Confining the equilibrium size of ¹A₁ in two electrons on three charges 5/4 (isosceles triangle with apex angle 150°)

Two electrons move in the continuum around fixed point charges: X(1) and X(3) are each a distance R from X(2), at an angle of 150°. In atomic units Ĥ = h₁ + h₂ + 1/r₁₂ + C/R, with h = −∇²/2 − (5/4)/r_X(1) − (5/4)/r_X(2) − (5/4)/r_X(3). Here C/R is the centres' exact repulsion, so C is 2·(25/16)/1 + (25/16)/1.932 ≈ 3.934. The point group is C2v, with X(1) at (0, 0.97, −0.09)R, X(2) at (0, 0, 0.17)R and X(3) at (0, −0.97, −0.09)R. E(R) is the lowest level in ¹A₁ (totally symmetric). Where is its minimum, with the shape held fixed?

Bounds are rounded outwards (lower ones down, upper ones up), C is rounded down in the bound for small R, and each chord's constant term comes from its rounded slope. Gaps and percentages come from the printed numbers, and the gaps are rounded up.

At each size, h is replaced by certified lower bounds on its levels, and 1/r₁₂ by the smaller (Q r₁₂ Q)⁻¹ on a set Q of orbital pairs. That is Bazley's lower bound on E, and it also gives a ρ below the next level. A normalized ψ of K correlated Gaussians gives the upper bound λ, with residual r = (Ĥ − λ)ψ. For a shift c that makes Ĥ + c positive, (Ĥ − E)(Ĥ − ρ)/(Ĥ + c) ≥ 0. This weighted form of Temple's inequality puts E within the gap μ(ρ + c)/(ρ − λ) of λ, for a certified μ ≥ ⟨r|(Ĥ + c)⁻¹|r⟩, rounded up far enough to cover the rounding of λ. An uncertified scan with a small basis locates the well and guides the choice of sizes. At R = 1.69, where ρ = −0.849 and c = 4.573:

K | λ | weighted gap
8 | −1.607 | 0.0260·3.724/0.758 ≤ 0.128
16 | −1.6165 | 0.00554·3.724/0.7675 ≤ 0.0269
32 | −1.61855 | 0.000894·3.724/0.76955 ≤ 0.00433
64 | −1.618846 | 8.42×10⁻⁵·3.724/0.769846 ≤ 0.000408
128 | −1.6188734 | 9.13×10⁻⁶·3.724/0.7698734 ≤ 0.0000442
256 | −1.61887631 | 1.12×10⁻⁶·3.724/0.76987631 ≤ 0.00000542

The well's lowest upper bound is U = −1.61887631, at R = 1.69. Other sizes, each with its own c, can do with fewer Gaussians where they lie well above that:

R | Bazley | ρ | K | λ | weighted gap | best lower bound L | seconds
0.5 | 0.3663 | 2.594 | 8 | 0.4350 | 0.0188·8.527/2.1590 ≤ 0.0743 | 0.3663 | 3.0
1.1 | −1.5113 | −0.178 | 16 | −1.4746 | 0.00417·5.246/1.2966 ≤ 0.0169 | −1.4915 | 3.4
1.48 | −1.6344 | −0.655 | 64 | −1.608360 | 8.83×10⁻⁵·3.988/0.953360 ≤ 0.000370 | −1.608730 | 5.1
1.62 | −1.6408 | −0.791 | 128 | −1.6179473 | 8.93×10⁻⁶·3.881/0.8269473 ≤ 0.0000420 | −1.6179893 | 11
1.666 | −1.6409 | −0.829 | 256 | −1.61879223 | 1.08×10⁻⁶·3.71/0.78979223 ≤ 0.00000508 | −1.61879731 | 43
1.679 | −1.6405 | −0.840 | 256 | −1.61886603 | 1.19×10⁻⁶·3.718/0.77886603 ≤ 0.00000569 | −1.61887172 | 40
1.69 | −1.6405 | −0.849 | 256 | −1.61887631 | 1.12×10⁻⁶·3.724/0.76987631 ≤ 0.00000542 | −1.61888173 | 36
1.695 | −1.6404 | −0.853 | 256 | −1.61886567 | 1.08×10⁻⁶·3.727/0.76586567 ≤ 0.00000526 | −1.61887093 | 37
1.708 | −1.6397 | −0.862 | 256 | −1.61879459 | 1.08×10⁻⁶·3.735/0.75679459 ≤ 0.00000534 | −1.61879993 | 42
1.75 | −1.6383 | −0.894 | 128 | −1.6181616 | 9.07×10⁻⁶·3.759/0.7241616 ≤ 0.0000471 | −1.6182087 | 10
1.89 | −1.6347 | −0.986 | 64 | −1.612472 | 9.28×10⁻⁵·3.633/0.626472 ≤ 0.000539 | −1.613011 | 6.4
2.3 | −1.5960 | −1.154 | 64 | −1.579825 | 0.000114·3.436/0.425825 ≤ 0.000920 | −1.580745 | 6.9
3.5 | −1.5002 | −1.337 | 16 | −1.488 | 0.00876·3.44/0.151 ≤ 0.200 | −1.5002 | 4.5
4.5 | −1.4751 | −1.407 | 16 | −1.4672 | 0.00582·3.419/0.0602 ≤ 0.3306 | −1.4751 | 4.5
4.8 | −1.4854 | −1.436 | 128 | −1.469146 | 6.29×10⁻⁶·3.445/0.033146 ≤ 0.000654 | −1.469800 | 11
5 | −1.4718 | −1.428 | 16 | −1.4666 | 0.00538·3.486/0.0386 ≤ 0.4859 | −1.4718 | 3.5
5.2 | −1.4761 | −1.439 | 16 | −1.4674 | 0.00564·3.505/0.0284 ≤ 0.6961 | −1.4761 | 4.2
6 | −1.5406 | −1.522 | 32 | −1.476 | no bound | −1.5406 | 9.3
7.2 | −1.5004 | −1.492 | 32 | −1.488 | no bound | −1.5004 | 12
9.5 | −1.5077 | −1.496 | 8 | −1.493 | no bound | −1.5077 | 3.1

Scaling lengths by R turns R²Ĥ into a kinetic energy plus R times a fixed potential, so R²E is concave and lies above its chords. Between sizes a and b, R²(E − U) is therefore at least its own chord less |U|(R − a)(b − R). Give each size with L > U the reach w = R√((L − U)/|U|), rounded down. By Cauchy–Schwarz, E stays above U between two sizes whose reaches add up to more than the step between them:

R | L − U | w | w + next w, against the step
0.5 | 1.98517631 | 0.553 | 0.861 > 0.6
1.1 | 0.12737631 | 0.308 | 0.425 > 0.38
1.48 | 0.01014631 | 0.117 | 0.1549 > 0.14
1.62 | 0.00088701 | 0.0379 | 0.0495 > 0.046
1.666 | 0.00007900 | 0.0116 | 0.01442 > 0.013
1.679 | 0.00000459 | 0.00282 | —
1.69 | −0.00000542 | no reach | —
1.695 | 0.00000538 | 0.00308 | 0.01478 > 0.013
1.708 | 0.00007638 | 0.0117 | 0.0472 > 0.042
1.75 | 0.00066761 | 0.0355 | 0.1485 > 0.14
1.89 | 0.00586531 | 0.113 | 0.465 > 0.41
2.3 | 0.03813131 | 0.352 | 1.299 > 1.2
3.5 | 0.11867631 | 0.947 | 2.287 > 1
4.5 | 0.14377631 | 1.34 | 2.79 > 0.3
4.8 | 0.14907631 | 1.45 | 2.95 > 0.2
5 | 0.14707631 | 1.5 | 3.04 > 0.2
5.2 | 0.14277631 | 1.54 | 2.85 > 0.8
6 | 0.07827631 | 1.31 | 3.25 > 1.2
7.2 | 0.11847631 | 1.94 | 4.42 > 2.3
9.5 | 0.11117631 | 2.48 | —

For small R, uniting the centres and dropping the electrons' repulsion (1s², charge 15/4) gives E ≥ −14.0625 + 3.9338/R, which is at least −0.95 up to R = 0.3. Its reach there is 0.192, and 0.745 > 0.2 joins it to R = 0.5. Over R ≤ 9.5, then, E is lowest between R = 1.679 and 1.695 (±0.47%), which proves a local minimum. The chords there, rounded down to R²E ≥ 4.59792850 − 5.45657788R and 4.62687998 − 5.47370893R, keep E above −1.6188944 and −1.6188820, so that minimum is in [−1.6188944, −1.61887631]. E is at least −1.469800 at R = 4.8 and down to −1.493 or less at 9.5, so a barrier separates the well from the latter size. Scaling a trial function of kinetic energy T from its own size a gives E(R) ≤ T(a/R)² + (λ − T)(a/R). That is weakest between R = 3.5 and 4.5, where T = 1.3379 and 1.4421, and keeps E below −1.448 all the way. So the barrier is between 0.14907631 and 0.1708944 high. The minimum is between 0.05637631 and 0.0563944 below separated centres with one 1s electron on a charge 5/4 and one 1s electron on another charge 5/4 (−25/32 − 25/32 = −1.5625), a depth known to ±0.016%. Other ways of breaking up, or of changing shape, may lie lower. Bazley's bounds alone first exceed U at R = 1.1 and 2.3, going outwards.